Temple and Lehmann bounds for the attractive Hellmann potential in the d wave

In the continuum in three dimensions, H = −½∇² + V(r) in atomic units, with V(r) = −(1 + 0.5e^(−2r))/r. Bound the lowest level E with ℓ = 2, using N-term polynomials in r times r³ e^(−0.35r) or in r² times r³ e^(−0.015r²) as reduced radial functions. Errors are relative to the binding energy.

Bounds are rounded outwards (lower ones down, upper ones up), and Temple's parameter ρ is rounded down. Errors and the gap come from the printed numbers.

Temple's bound, E ≥ ⟨H⟩ − σ²/(ρ − ⟨H⟩) with σ² = ⟨H²⟩ − ⟨H⟩², follows from (H − E)(H − ρ) ≥ 0. It needs a ρ above ⟨H⟩ and no higher than the rest of this sector's spectrum. Interval arithmetic shows V + 3/r² ≥ −0.02873 + 0.0044598762/sinh²(0.078r) − 0.0919304568 sech²(0.078r). That Pöschl–Teller potential, a constant plus ½[α²s(s − 1)/sinh²(αr) − α²b(b + 1) sech²(αr)] with α = 0.078, s = 1.81 and b = 5.02, adds ½[−α²(b − s − 2n)²] to that constant for n nodes. It therefore has its second level at −0.02873 + ½[−(0.078·1.21)²] ≈ −0.03318, so take ρ = −0.034. For reference, node counting gives −0.0555692626 < E < −0.0555692624. The tables give the N-term Ritz upper bound, that state's variance and Temple bound, and Lehmann's lower bound. Brackets give errors from the middle of the node count's interval.

For u = r³ e^(−0.35r), Hu/u = 0.05/r − 0.06125 − 0.5e^(−2r)/r. ⟨1/r⟩ = 7/60 ≈ 0.1166667 and ⟨e^(−2r)/r⟩ = 823543/23245229340 ≈ 0.00003542847, so ⟨H⟩ ≈ −0.05543438. The square is 0.0025/r² − 0.006125/r + 0.0037515625 − 0.05e^(−2r)/r² + 0.06125e^(−2r)/r + 0.25e^(−4r)/r², so ⟨H²⟩ ≈ 0.00004083333 − 0.00071458333 + 0.00375156250 − 0.00000095657 + 0.00000216999 + 0.00000029924 ≈ 0.0030793252 and σ² ≈ 6.355×10⁻⁶. Temple subtracts (6.355×10⁻⁶)/0.02143 ≈ 0.0002965.
With u normalized and ru added, the matrices of 1, H and H² are S ≈ [[1, 10], [10, 114.286]], H ≈ [[−0.0554344, −0.562539], [−0.562539, −6.0001]] and G ≈ [[0.00307933, 0.0312998], [0.0312998, 0.333338]]. From the unrounded entries, Ritz's equation is λ² + 0.0759270803λ + 0.00113129840 ≈ 0. Lehmann's bound, the best Temple bound in the span, is the root below ρ of det(G − ρH − λ(H − ρS)), here λ² + 0.0285987322λ − 0.00149963872 ≈ 0.
N | Ritz | its σ² | its Temple bound | Lehmann
1 | −0.055434 (0.24%) | 6.35×10⁻⁶ | −0.05574 (0.31%) | −0.05574 (0.31%)
2 | −0.05556842 (0.0015%) | 3.30×10⁻⁷ | −0.055584 (0.027%) | −0.055581 (0.021%)
3 | −0.055569173 (0.00016%) | 1.96×10⁻⁷ | −0.0555783 (0.016%) | −0.0555774 (0.015%)
4 | −0.055569182 (0.00014%) | 1.84×10⁻⁷ | −0.0555778 (0.015%) | −0.0555766 (0.013%)
6 | −0.055569213 (0.000089%) | 1.399×10⁻⁷ | −0.0555757 (0.012%) | −0.0555743 (0.0091%)
8 | −0.055569234 (0.000051%) | 9.47×10⁻⁸ | −0.0555737 (0.0080%) | −0.0555723 (0.0055%)
At N = 8 (50 ms), the Ritz state's innermost 1% of probability carries 98% of σ², and its outermost 1% carries under 1%. The node count's ρ = −0.0313 would take Lehmann's bound to −0.0555719 (0.0047%).

For u = r³ e^(−0.015r²), Hu/u = −1/r + 0.105 − 0.00045r² − 0.5e^(−2r)/r. ⟨1/r⟩ = 8√3/(75√π) ≈ 0.1042352, ⟨r²⟩ = 350/3 ≈ 116.6667 and ⟨e^(−2r)/r⟩ ≈ 3.967635×10⁻⁶, so ⟨H⟩ ≈ −0.0517372. The square is 1/r² − 0.21/r + 0.011025 + 0.0009r − 0.0000945r² + 0.0000002025r⁴ + e^(−2r)/r² − 0.105e^(−2r)/r + 0.00045r e^(−2r) + 0.25e^(−4r)/r², so ⟨H²⟩ ≈ 0.012000000 − 0.021889393 + 0.011025000 + 0.009381168 − 0.011025000 + 0.003543750 + 0.000001718 − 0.000000417 + 0.000000015 + 0.000000016 ≈ 0.00303686 and σ² ≈ 0.0003601. Temple subtracts 0.0003601/0.01774 ≈ 0.02030.
Adding r²u gives S ≈ [[1, 116.667], [116.667, 17500]], H ≈ [[−0.0517372, −6.04854], [−6.04854, −762.72]] and G ≈ [[0.00303686, 0.343326], [0.343326, 42.9474]]. From the unrounded entries, Ritz's equation is λ² + 0.0660330λ + 0.000739584 ≈ 0. Lehmann's is λ² + 0.0420356λ − 0.00205020 ≈ 0.
N | Ritz | its σ² | its Temple bound | Lehmann
1 | −0.0517 (7.0%) | 0.000360 | −0.0721 (30%) | −0.0721 (30%)
2 | −0.0517 (7.0%) | 0.000358 | −0.0720 (30%) | −0.0710 (28%)
3 | −0.05444 (2.0%) | 0.000216 | −0.0651 (17%) | −0.0618 (11%)
4 | −0.0545 (1.9%) | 0.000214 | −0.0650 (17%) | −0.0617 (11%)
6 | −0.05512 (0.81%) | 0.000149 | −0.0622 (12%) | −0.0593 (6.7%)
8 | −0.05534 (0.41%) | 0.000110 | −0.0605 (8.9%) | −0.0583 (4.9%)
At N = 8 (1.8 s), the Ritz state's innermost 1% of probability carries 68% of σ², and its outermost 1% carries 3%.

With ρ = −0.034, the tables give at best −0.0555723 ≤ E ≤ −0.055569234, a gap of 0.0055%.